Bounds from the relative motion of a pair: 10 bosons in a 3D trap at coupling 2

In the 3D continuum and in oscillator units, 10 bosons have H = Σ (pᵢ² + rᵢ²)/2 + Σ 2/rᵢⱼ, with 45 pairs. Bound the lowest energy E.

Final and intermediate bounds are rounded outwards (lower ones down, upper ones up), with their coefficients rounded in the safe direction. Gaps come from the printed bounds.

1. Hall and Post's identity. Σ pᵢ² = ((Σ pᵢ)² + Σ (pᵢ − pⱼ)²)/10, and the same holds for positions. So H is the centre of mass, at 3/2, plus 1/5 of a sum over pairs of h = −∇² + r²/4 + 10/r.

2. The pair. If φu > 0 and Q = r(h − ε)(φu)/φ ≥ 0, then h ≥ ε at that angular momentum, by Barta's inequality. The polynomial u is the series solution of Q = 0, cut off and rounded down.
ε = 6.0, φ = exp(−0.12r²): Q = −ru″ − (2 − 0.48r²)u′ + (10 − 5.28r + 0.1924r³)u.
Then u = 1 + 5r gives Q ≥ 44.7r − 24r² + 0.192r³ + 0.962r⁴ ≥ r(r − 2.82)²(5.617 + 0.962r), term by term.
ε = 6.15, φ = exp(−0.16r²): Q = −ru″ − (2 − 0.64r²)u′ + (10 − 5.19r + 0.1476r³)u.
Then u = 1 + 5r + 7.4r² gives Q ≥ 0.41r + 51.2r² − 28.8r³ + 0.738r⁴ + 1.09r⁵ ≥ r²(r − 2.751)²(6.7351 + 1.09r), term by term.
ε = 6.33, φ = exp(−0.21r²): Q = −ru″ − (2 − 0.84r²)u′ + (10 − 5.07r + 0.0736r³)u.
Then u = 1 + 5r + 7.48r² + 4.47r³ gives Q ≥ 0.05r + 0.01r² + 19.41r³ − 11.04r⁴ + 0.5505r⁵ + 0.3289r⁶ ≥ r³(r − 2.834)²(2.4147 + 0.3289r), term by term.
ε = 6.405, φ = exp(−0.24r²): Q = −ru″ − (2 − 0.96r²)u′ + (10 − 4.965r + 0.0196r³)u.
Then u = 1 + 5r + 7.505r² + 4.585r³ + 1.150r⁴ gives Q ≥ 0.005r + 0.005r² + 0.016875r³ + 2.0382r⁴ − 1.1467r⁵ + 0.089866r⁶ + 0.02254r⁷ ≥ r⁴(r − 3.0)²(0.225 + 0.02254r), term by term.
The first polynomial gives E ≥ 3/2 + 9·6.0 = 55.5, and the last E ≥ 3/2 + 9·6.405 ≥ 59.14.

3. A tangent instead. 1/r is convex in r², so 1/r ≥ 3/(2d) − r²/(2d³) for any d > 0, which leaves a solvable oscillator. The sum of rᵢⱼ² is the particle number times the sum of squared distances from the centre of mass, so only the relative modes soften, to a frequency Ω. Here Ω² = 1 − 20/d³ and the constant is 135/d. Filling shells, the relative modes give at least (27/2)Ω. At and near the optimized d:
d = 2.85: Ω = √(1 − 20/2.85³) ≥ 0.3688 and E ≥ 3/2 + (27/2)·0.3688 + 135/2.85 ≥ 53.84
d = 3.6: Ω = √(1 − 20/3.6³) ≥ 0.7558 and E ≥ 3/2 + (27/2)·0.7558 + 135/3.6 ≥ 49.20

4. A trial state. With all 10 in exp(−r²/2), the relative motion has the oscillator energy 27/2, half of it kinetic, and Σ⟨1/rᵢⱼ⟩ = 45·√(2/π) ≤ 35.905.

5. The upper bound. Stretching only the relative coordinates by t gives ⟨H⟩ ≤ 3/2 + 27/(4t²) + 27t²/4 + 71.81/t. At t = 1.8, E ≤ 65.35.

Result: 59.14 ≤ E ≤ 65.35. Relative to the trial energy's rise above the free level, 65.35 − 15 = 50.35, the gaps are 19.6% (first polynomial), 12.3% (last polynomial) and 22.9% (tangent). The pair's numerical solution, which guided each ε, would raise 59.14 to 59.28 (uncertified).

Second case. 10 bosons have H = Σ (pᵢ² + rᵢ²)/2 + Σ 3/rᵢⱼ, with 45 pairs.

1. Hall and Post's identity. Σ pᵢ² = ((Σ pᵢ)² + Σ (pᵢ − pⱼ)²)/10, and the same holds for positions. So H is the centre of mass, at 3/2, plus 1/5 of a sum over pairs of h = −∇² + r²/4 + 15/r.

2. The pair.
ε = 7.6, φ = exp(−0.1r²): Q = −ru″ − (2 − 0.4r²)u′ + (15 − 7r + 0.21r³)u.
Then u = 1 + 7.5r gives Q ≥ 105r − 49.5r² + 0.21r³ + 1.57r⁴ ≥ r(r − 3.20)²(10.25 + 1.57r), term by term.
ε = 7.92, φ = exp(−0.175r²): Q = −ru″ − (2 − 0.7r²)u′ + (15 − 6.87r + 0.1275r³)u.
Then u = 1 + 7.5r + 17.6r² + 18.1r³ gives Q ≥ 0.03r + 0.525r² + 175.3r³ − 85.39r⁴ + 2.244r⁵ + 2.307r⁶ ≥ r³(r − 3.204)²(17.027 + 2.307r), term by term.
ε = 8.04, φ = exp(−0.21r²): Q = −ru″ − (2 − 0.84r²)u′ + (15 − 6.78r + 0.0736r³)u.
Then u = 1 + 7.5r + 17.6r² + 18.2r³ + 9.16r⁴ gives Q ≥ 0.12r + 1.05r² + 0.1136r³ + 60.42r⁴ − 30.04r⁵ + 1.339r⁶ + 0.6741r⁷ ≥ r⁴(r − 3.25)²(5.720 + 0.6741r), term by term.
ε = 8.112, φ = exp(−0.245r²): Q = −ru″ − (2 − 0.98r²)u′ + (15 − 6.642r + 0.0099r³)u.
Then u = 1 + 7.5r + 17.64r² + 18.51r³ + 9.753r⁴ + 2.594r⁵ + 0.2984r⁶ gives Q ≥ 0.018r + 0.015r² + 0.00942r³ + 0.02523r⁴ + 0.00417r⁵ + 0.14050r⁶ − 0.13083r⁷ + 0.025680r⁸ + 0.0029541r⁹ ≥ r⁶(r − 1.92)²(0.03702 + 0.0029541r), term by term.
The first polynomial gives E ≥ 3/2 + 9·7.6 = 69.9, and the last E ≥ 3/2 + 9·8.112 ≥ 74.50.

3. A tangent instead. Here Ω² = 1 − 30/d³ and the constant is 202.5/d. Filling shells, the relative modes give at least (27/2)Ω. At and near the optimized d:
d = 3.2: Ω = √(1 − 30/3.2³) ≥ 0.2906 and E ≥ 3/2 + (27/2)·0.2906 + 202.5/3.2 ≥ 68.70
d = 4: Ω = √(1 − 30/4³) ≥ 0.7288 and E ≥ 3/2 + (27/2)·0.7288 + 202.5/4 ≥ 61.96

4. A trial state. As in the last case.

5. The upper bound. Stretching only the relative coordinates by t gives ⟨H⟩ ≤ 3/2 + 27/(4t²) + 27t²/4 + 107.72/t. At t = 2.04, E ≤ 84.02.

Result: 74.50 ≤ E ≤ 84.02. Relative to the trial energy's rise above the free level, 84.02 − 15 = 69.02, the gaps are 20.5% (first polynomial), 13.8% (last polynomial) and 22.2% (tangent). The pair's numerical solution would raise 74.50 to 74.66 (uncertified).

Third case. 10 bosons have H = Σ (pᵢ² + rᵢ²)/2 + Σ 5/rᵢⱼ, with 45 pairs.

1. Hall and Post's identity. Σ pᵢ² = ((Σ pᵢ)² + Σ (pᵢ − pⱼ)²)/10, and the same holds for positions. So H is the centre of mass, at 3/2, plus 1/5 of a sum over pairs of h = −∇² + r²/4 + 25/r.

2. The pair.
ε = 10.3, φ = exp(−0.05r²): Q = −ru″ − (2 − 0.2r²)u′ + (25 − 10r + 0.24r³)u.
Then u = 1 + 12r gives Q ≥ 1 + 290r − 118r² + 0.24r³ + 2.88r⁴ ≥ r(r − 3.67)²(21.37 + 2.88r), term by term.
ε = 10.6, φ = exp(−0.115r²): Q = −ru″ − (2 − 0.46r²)u′ + (25 − 9.91r + 0.1971r³)u.
Then u = 1 + 12.5r + 50.4r² gives Q ≥ 0.19r + 1141r² − 452.9r³ + 2.463r⁴ + 9.933r⁵ ≥ r²(r − 3.817)²(78.291 + 9.933r), term by term.
ε = 10.82, φ = exp(−0.165r²): Q = −ru″ − (2 − 0.66r²)u′ + (25 − 9.83r + 0.1411r³)u.
Then u = 1 + 12.5r + 50.4r² + 95.4r³ + 97.8r⁴ gives Q ≥ 0.27r + 0.575r² + 0.2371r³ + 1697r⁴ − 696.1r⁵ + 13.46r⁶ + 13.79r⁷ ≥ r⁴(r − 3.790)²(117.98 + 13.79r), term by term.
ε = 10.98, φ = exp(−0.215r²): Q = −ru″ − (2 − 0.86r²)u′ + (25 − 9.69r + 0.0651r³)u.
Then u = 1 + 12.5r + 50.4r² + 95.8r³ + 99.6r⁴ + 60.3r⁵ + 21.1r⁶ gives Q ≥ 0.41r + 0.025r² + 1.377r³ + 0.6757r⁴ + 2.081r⁵ + 208.7r⁶ − 89.10r⁷ + 3.925r⁸ + 1.373r⁹ ≥ r⁶(r − 3.80)²(14.35 + 1.373r), term by term.
The first polynomial gives E ≥ 3/2 + 9·10.3 = 94.2, and the last E ≥ 3/2 + 9·10.98 = 100.32.

3. A tangent instead. Here Ω² = 1 − 50/d³ and the constant is 337.5/d. Filling shells, the relative modes give at least (27/2)Ω. At and near the optimized d:
d = 3.74: Ω = √(1 − 50/3.74³) ≥ 0.2102 and E ≥ 3/2 + (27/2)·0.2102 + 337.5/3.74 ≥ 94.57
d = 4.7: Ω = √(1 − 50/4.7³) ≥ 0.7200 and E ≥ 3/2 + (27/2)·0.7200 + 337.5/4.7 ≥ 83.02

4. A trial state. As in the last case.

5. The upper bound. Stretching only the relative coordinates by t gives ⟨H⟩ ≤ 3/2 + 27/(4t²) + 27t²/4 + 179.53/t. At t = 2.4, E ≤ 116.36.

Result: 100.32 ≤ E ≤ 116.36. Relative to the trial energy's rise above the free level, 116.36 − 15 = 101.36, the gaps are 21.9% (first polynomial), 15.8% (last polynomial) and 21.5% (tangent). The pair's numerical solution would raise 100.32 to 101.04 (uncertified).